Slicing a valley into transverse oscillators

A particle in two dimensions has H = −∇² + V with V = (x²/2 + 2)²(y − x²)² (ħ²/2m = 1). E₀ is its lowest energy. Bound E₀ from below by solving for y at fixed x, and from above by a trial state.

Bounds are rounded outwards (lower ones down, upper ones up). Gaps and percentages come from the rounded numbers as printed.

At fixed x the y oscillator has energy at least x²/2 + 2. So E₀ is at least the lowest level of a particle on the line, for which now V = x²/2 + 2. That confines, though the valley's floor is flat. Its ground state is even, so work on x > 0. For real W(x), integrating ‖ψ′ + Wψ‖² by parts gives H = A†A + U, with A = d/dx + W and U = V + W′ − W² (W(0) = 0 leaves no boundary term). As A†A ≥ 0, E₀ ≥ inf U, and a number lies under U if the difference can be written with no negative term.

With W = ax, U = (1/2 − a²)x² + a + 2, and inf U is largest near a = 0.707. For W = 2x/3,
  W′ = 2/3 and W² = 4x²/9
  U = x²/18 + 8/3
  U − 8/3 = x²/18 ≥ 0
so E₀ ≥ 8/3 > 2.66.

Upper bound, in the plane. Under ψ², let x and y − κx² be independent Gaussians with variances α and β, and means 0. The Gaussian has ⟨H⟩ = 1/(4α) + 1/(4β) + ακ²/β + β(3α²/4 + 2α + 4) + (1 − κ)²(105α⁴/4 + 30α³ + 12α²), and α = 1/4, β = 1/4 and κ = 1/2 give E₀ ≤ 1 + 1 + 1/4 + 291/256 + 1353/4096 = 15225/4096 < 3.72.

So 2.66 ≤ E₀ ≤ 3.72, a gap of 30% of the zero-point energy. Numerically (uncertified) E₀ ≈ 3.550. On the same scale the lower bound misses it by 25%, and the upper by 4.8%. The problem on the line has its level near 2.707, so slicing causes 95% of the best lower bound's miss.